A sum of squares for the Ising model in a tilted field on an infinite comb

Each site has a spin ½ with Pauli matrices X, Y, Z, and a string is a product of these. H is the sum of h over all shifts of the site numbers by multiples of 2. Enclose the ground-state energy per cell, e₀, for
  (a) h = −2Z₁Z₂ − 2Z₁Z₃ − X₁ − 4X₂ − 2Z₁ − Z₂
  (b) h = −Z₁Z₂ − Z₁Z₃ − 5X₁ − 3X₂ − Z₁ − Z₂

Bounds are rounded outwards (lower ones down, upper ones up). Unless stated otherwise, percentages come from the rounded numbers as printed.

(a) Giving each term its own lowest eigenvalue, e₀ ≥ −12. The aim is to write the energy as a constant plus squares A†A, whose means cannot be negative. H is unchanged by shifts. Average the ground state over them, and write ≃ between operators that then have equal means. In A†A, two strings with real coefficients leave a cross term only if they commute, and a relative factor i reverses that. Take
  A₁ = 5 − 2Z₁Z₂ − 4X₂ − Z₂
    A₁² = 46 − 20Z₁Z₂ − 40X₂ − 10Z₂ + 4Z₁
  A₂ = 3 − 5Z₁ + 2Z₃ + iY₁
    A₂†A₂ = 39 − 30Z₁ + 12Z₃ − 20Z₁Z₃ − 10X₁ ≃ 39 − 18Z₁ − 20Z₁Z₃ − 10X₁
Let W = A₁² + A₂†A₂, and compare it with the energy term by term:
operator | coefficient in W | in 10h
Z₁Z₂ | −20 | −20
Z₁Z₃ | −20 | −20
X₁ | −10 | −10
X₂ | −40 | −40
Z₁ | 4 − 18 = −14 | −20
Z₂ | −10 | −10
1 | 46 + 39 = 85 | 0
So 10h ≃ W − 85 − 6Z₁. As ⟨W⟩ ≥ 0 and no string's mean exceeds 1 in size, e₀ ≥ (−85 − 6)/10 = −91/10 = −9.1.

For an upper bound, take the state (unnormalized, with Z = 1 on ↑), repeated every two sites:
  2|↑↑⟩ + |↑↓⟩ on sites 1 and 2, with ⟨X₁⟩ = 0, ⟨Z₁⟩ = 1, ⟨X₂⟩ = 4/5, ⟨Z₂⟩ = ⟨Z₁Z₂⟩ = 3/5
A term's mean is the product of its parts' means in the blocks. This gives ⟨h⟩ = −2·(3/5) − 2 − 4·(4/5) − 2 − 3/5 = −9.

Hence −9.1 ≤ e₀ ≤ −9, a gap of 1.1% of the trial energy's depth below the spectrum's mean (at 0). A ring of 12 sites gives −9.072 (uncertified). Of the unrounded lower bound's slack in that ring, in shares rounded to add up, the squares in turn hold 14%, 63%, and the leftover terms 23%.

(b) Term by term, e₀ ≥ −12. Average as before. Take
  A₁ = 12 − 2Z₁Z₃ − 10X₁ − 3Z₁
    A₁² = 257 − 48Z₁Z₃ − 240X₁ − 72Z₁ + 12Z₃ ≃ 257 − 48Z₁Z₃ − 240X₁ − 60Z₁
  A₂ = 4 − Z₁Z₂ − 3X₂ − Z₂
    A₂² = 27 − 8Z₁Z₂ − 24X₂ − 8Z₂ + 2Z₁
Let W = A₁² + 6A₂²:
operator | in W | in 48h
Z₁Z₂ | 6·(−8) = −48 | −48
Z₁Z₃ | −48 | −48
X₁ | −240 | −240
X₂ | 6·(−24) = −144 | −144
Z₁ | −60 + 6·2 = −48 | −48
Z₂ | 6·(−8) = −48 | −48
1 | 257 + 6·27 = 419 | 0
So 48h ≃ W − 419. As ⟨W⟩ ≥ 0, e₀ ≥ −419/48 ≥ −8.7292.

For an upper bound, take the state, repeated every two sites:
  7|↑↑⟩ + 4|↑↓⟩ + 4|↓↑⟩ + 3|↓↓⟩ on sites 1 and 2, with ⟨X₁⟩ = ⟨X₂⟩ = 8/9, ⟨Z₁⟩ = ⟨Z₂⟩ = 4/9, ⟨Z₁Z₂⟩ = 13/45
This gives ⟨h⟩ = −13/45 − (4/9)·(4/9) − 5·(8/9) − 3·(8/9) − 4/9 − 4/9 = −3437/405 ≤ −8.4864.

Hence −8.7292 ≤ e₀ ≤ −8.4864, a gap of 2.9% of the trial energy's depth below the spectrum's mean (at 0). A ring of 12 sites gives −8.529. The squares hold 51%, 49%.